A parabolic quantum dot with Rashba coupling in a magnetic field

An electron in the continuum plane has H = ½π² + ½r² + 2(σ_xπ_y − σ_yπ_x) + ½σ_z, with π = p + 0.75(−y, x) for a field B = 1.5, Pauli matrices σ and ħ = m = e = 1. Enclose E, the lowest level with J = L_z + σ_z/2 = −1/2.

Bounds, including intermediate ones, are rounded outwards (lower ones down, upper ones up). Relative gaps and percentages come from the printed numbers.

The Fock–Darwin frequencies are Ω = √(1 + 0.5625) = 1.25 and Ω ± B/2 = 2 and 0.5. With n₊ and n₋ circular quanta, L_z = n₊ − n₋ and the energy is 1.25 + 2n₊ + ½n₋ + ½σ_z. The coupling raises n₊ while turning ↑ to ↓, with the squared element (2·2)²(n₊ + 1)/1.25 = 12.8(n₊ + 1), and raises n₋ while turning ↓ to ↑, with 0.8(n₋ + 1). The sector is a chain with energies aᵢ and bonds bᵢ from i to i + 1:
i | n₊, n₋, spin | aᵢ | bᵢ²
0 | 0, 0, ↓ | 0.75 | 0.8
1 | 0, 1, ↑ | 2.25 | 12.8
2 | 1, 1, ↓ | 3.25 | 1.6
3 | 1, 2, ↑ | 4.75 | 25.6
4 | 2, 2, ↓ | 5.75 | 2.4
5 | 2, 3, ↑ | 7.25 | 38.4
6 | 3, 3, ↓ | 8.25 | 3.2
7 | 3, 4, ↑ | 9.75 | 51.2
8 | 4, 4, ↓ | 10.75 | 4
9 | 4, 5, ↑ | 12.25 | 64
10 | 5, 5, ↓ | 13.25 | 4.8
11 | 5, 6, ↑ | 14.75 | 76.8

Read as a gauge field, the coupling costs 4, and the diamagnetic inequality gives H ≥ 1 − 4 − 0.5 = −3.5. Completing a square on each mode instead leaves 1.25 + 0.5 − 6.4 for ↑ and 1.25 − 0.5 − 1.6 for ↓, so H ≥ −4.65.

Cutting the chain gives upper bounds. For lower bounds, Cauchy–Schwarz trades each bond b of the tail for shifts −w and −b²/w of its two sites. If the tail then stays above ε, there are at most as many levels below ε as negative pivots dᵢ = aᵢ − ε − bᵢ²/dᵢ₊₁.

Keep 5 sites, with w alternating between 0.71 and 5.2 from b₄ on. Site 5 becomes 7.25 − 5.2 − 2.4/0.71 ≥ −1.331, and site 6 becomes 8.25 − 0.71 − 38.4/5.2 ≥ 0.155. Every two sites these rise by 1.4 and 0.038. At ε = −1.397:
  d₄ = 7.147 − 0.71 ≈ 6.44
  d₃ = 6.147 − 25.6/6.44 ≈ 2.17
  d₂ = 4.647 − 1.6/2.17 ≈ 3.90967
  d₁ = 3.647 − 12.8/3.90967 ≈ 0.37307
  d₀ = 2.147 − 0.8/0.37307 ≈ 0.0026
With no negative pivots, E ≥ −1.397. The plain cut at ε = −1.356 has
  d₄ = 7.106
  d₃ = 6.106 − 25.6/7.106 ≈ 2.50341
  d₂ = 4.606 − 1.6/2.50341 ≈ 3.966872
  d₁ = 3.606 − 12.8/3.966872 ≈ 0.37928
  d₀ = 2.106 − 0.8/0.37928 ≈ −0.0033
With one negative pivot, E ≤ −1.356.

Keep 10 sites, with w alternating between 5.2 and 0.44 from b₉ on. Site 10 becomes 13.25 − 0.44 − 64/5.2 ≥ 0.502307, and site 11 becomes 14.75 − 5.2 − 4.8/0.44 ≥ −1.359091. Every two sites these rise by 0.038 and 0.68. At ε = −1.385386:
  d₉ = 13.635386 − 5.2 ≈ 8.435386
  d₈ = 12.135386 − 4/8.435386 ≈ 11.6611931
  d₇ = 11.135386 − 51.2/11.6611931 ≈ 6.7447547
  d₆ = 9.635386 − 3.2/6.7447547 ≈ 9.1609432
  d₅ = 8.635386 − 38.4/9.1609432 ≈ 4.4436779
  d₄ = 7.135386 − 2.4/4.4436779 ≈ 6.59529285
  d₃ = 6.135386 − 25.6/6.59529285 ≈ 2.25382978
  d₂ = 4.635386 − 1.6/2.25382978 ≈ 3.92548323
  d₁ = 3.635386 − 12.8/3.92548323 ≈ 0.37464095
  d₀ = 2.135386 − 0.8/0.37464095 ≈ 0.0000081
With no negative pivots, E ≥ −1.385386. The plain cut at ε = −1.385369 has
  d₉ = 13.635369
  d₈ = 12.135369 − 4/13.6354 ≈ 11.84201
  d₇ = 11.135369 − 51.2/11.84201 ≈ 6.81178
  d₆ = 9.635369 − 3.2/6.81178 ≈ 9.165595
  d₅ = 8.635369 − 38.4/9.165595 ≈ 4.445788
  d₄ = 7.135369 − 2.4/4.445788 ≈ 6.5955322
  d₃ = 6.135369 − 25.6/6.5955322 ≈ 2.25395364
  d₂ = 4.635369 − 1.6/2.25395364 ≈ 3.92550524
  d₁ = 3.635369 − 12.8/3.92550524 ≈ 0.37464224
  d₀ = 2.135369 − 0.8/0.37464224 ≈ −0.0000015
With one negative pivot, E ≤ −1.385369.

In exact arithmetic, with gaps relative to the oscillator energy 1.25:
sites | first w | lower | upper | relative gap | seconds
1 | 3.9 | −3.2 | 0.8 | 3.2 | 0.03
2 | 5.2 | −3.2 | 0.4 | 2.9 | 0.04
3 | 1.3 | −1.69 | −1.11 | 0.46 | 0.04
4 | 5.2 | −1.66 | −1.21 | 0.36 | 0.04
5 | 0.71 | −1.397 | −1.356 | 0.033 | 0.05
6 | 5.2 | −1.396 | −1.370 | 0.021 | 0.05
8 | 5.2 | −1.38562 | −1.38475 | 7.0e-4 | 0.05
10 | 5.2 | −1.385386 | −1.385369 | 1.4e-5 | 0.05
12 | 5.2 | −1.38538211 | −1.38538191 | 1.6e-7 | 0.06
15 | 0.42 | −1.38538207517 | −1.38538207512 | 4.0e-11 | 0.04

The eigenstate's weights on sites 0 to 9 are about 0.0716, 0.4082, 0.3391, 0.1068, 0.0628, 0.0076, 0.0035, 2.4e-4, 9.2e-5 and 4.4e-6 (uncertified). They give ⟨σ_z⟩ ≈ 0.046. Second-order perturbation theory from site 0 gives 0.75 − 0.8/1.5 ≈ 0.217, which is above the best upper bound by 128% of 1.25.

The lowest level at six values of J:
J | without the coupling | lower | upper
3/2 | 3.75 | −0.98848 | −0.98847
1/2 | 1.75 | −1.55899 | −1.55898
−1/2 | 0.75 | −1.38539 | −1.38538
−3/2 | 1.25 | −1.14461 | −1.14460
−5/2 | 1.75 | −0.86679 | −0.86678
−7/2 | 2.25 | −0.56454 | −0.56453
Of these, J = 1/2 is the lowest.